How a potential on C1 polarizes the rest of nitrosoethylene

Nitrosoethylene, C₂H₃NO, is the planar all-trans zigzag CH₂–CH–N–O, numbered 1 to 4 in that order. Its chain bonds lie in the yz plane at ±30° to +y, with the even atoms towards +z, and all its angles are 120°. It has C1–C2 = 1.34, C2–N3 = 1.41, N3–O4 = 1.21 and C–H = 1.09 Å. Ĥ is the Coulomb Hamiltonian of 4 π electrons (26 more are frozen) in 4 orbitals: π₁² π₂² of Hartree–Fock (RHF) in cc-pVDZ, and the 2 virtual π combinations closest to the STO-3G space. Its rounded integrals define a finite-basis problem, not the continuum one. Energies are in Eh, with totals counted from E(RHF) = −206.691 Eh. The Fock levels are π₁ −0.595 (46% on O4), π₂ −0.405, π₃ 0.125 (35% on N3) and π₄ 0.314 (42% on C2). Percentages are uncertified weights of orbitals on atoms and, below, of vectors in excitations i → a of the RHF determinant (only the largest are listed).

ψ is the lowest of 20 ¹A′ states (in Cs), with energy E₀. Let O_b be the number of π electrons on atom b, in Löwdin-orthogonalized projections of the valence STO-3G functions. Adding −εO_a to Ĥ, where a is C1, changes ⟨O_b⟩ by εR_b to first order. Bound R_b, first when b is O4. Bounds are rounded outwards. Widths are taken from the printed bounds; other table entries, intermediate steps and diagnostics use unrounded values.

As an exception, the self-response's ratio to the uncoupled one comes from the printed numbers. Its range is rounded outwards.

R_b = 2⟨f|K⁻¹|g⟩, where K = Ĥ − E₀, and f and g are the parts of O_aψ and O_bψ orthogonal to ψ. An untimed diagonalization, then verified, supplies ψ and the gap in K ⪰ Δ for each symmetry in which f has a part:
symmetry | states | lowest state | Δ | f consists of | ‖f‖ | ‖g‖ | ⟨f, g⟩
¹A′ | 19 | 32% π₂ → π₃ | 0.329 | 47% π₂ → π₄ and 43% π₂ → π₃ | 0.5593 | 0.5269 | −0.0234

For any x and y, with residuals r = f − Kx and s = g − Ky, J = ⟨f, y⟩ + ⟨x, s⟩ is off by ⟨r|K⁻¹|s⟩. As ‖2K⁻¹ − 1/Δ‖ ≤ 1/Δ, R_b lies in 2J + (⟨r, s⟩ ± ‖r‖‖s‖)/Δ (Barnsley–Robinson). With x = y = 0 this is (−0.02342 ± 0.5593×0.5269)/0.329 ≈ [−0.97, 0.83]. Taking x = f/ω, with f's mean excitation energy ω = 0.475, and y likewise, gives −0.1692 + (−0.005400 ± 0.1032×0.1107)/0.329 ≈ [−0.221, −0.150]. Later rows make J stationary in larger spaces: the span of O_cψ over all atoms c, or excitations of the determinant. Widths are relative to the uncertified R_b = −0.196.
x and y | dimension | ms | 2J | centre shift | ± | R_b | relative width | R_a
x = y = 0 | 0 | 0.6 | 0 | −0.071 | 0.896 | [−0.97, 0.83] | 918% | [0.00, 1.91]
x ∝ f, y ∝ g | 1 | 0.6 | −0.1692 | −0.0164 | 0.0347 | [−0.221, −0.150] | 36% | [1.317, 1.382]
span of all O_cψ | 3 | 0.9 | −0.1933 | −0.0032 | 0.0152 | [−0.212, −0.181] | 16% | [1.348, 1.373]
singles | 4 | 0.7 | −0.177 | −0.013 | 0.269 | [−0.46, 0.08] | 276% | [1.17, 1.84]
up to doubles | 14 | 0.7 | −0.196 | 0.004 | 0.186 | [−0.38, 0.00] | 194% | [1.22, 1.77]
up to triples | 18 | 0.7 | −0.19436 | −0.00464 | 0.00464 | [−0.2037, −0.1943] | 4.8% | [1.3595, 1.3647]

The 3 vectors made from the correlated ψ give an interval 12 times narrower than the 14 excitations of the determinant.

For all atoms, beside the uncertified sum over uncoupled RHF orbitals:
b | bonds from C1 | ⟨f, g⟩ | uncoupled | x ∝ f, y ∝ g | span of all O_cψ | up to triples | first of all the trial spaces to fix the sign
C1 | 0 | 0.3128 | 1.597 | [1.317, 1.382] | [1.348, 1.373] | [1.3595, 1.3647] | x ∝ f, y ∝ g
C2 | 1 | −0.2858 | −1.315 | [−1.165, −1.105] | [−1.152, −1.127] | [−1.1405, −1.1380] | x ∝ f, y ∝ g
N3 | 2 | −0.0035 | −0.029 | [−0.055, 0.005] | [−0.042, −0.007] | [−0.0272, −0.0206] | span of all O_cψ
O4 | 3 | −0.0234 | −0.253 | [−0.221, −0.150] | [−0.212, −0.181] | [−0.2037, −0.1943] | x ∝ f, y ∝ g

Alternation of the sign with the number of bonds provably fails at N3. By the best bounds on R_a, the self-response is 0.85 to 0.86 times the uncoupled one.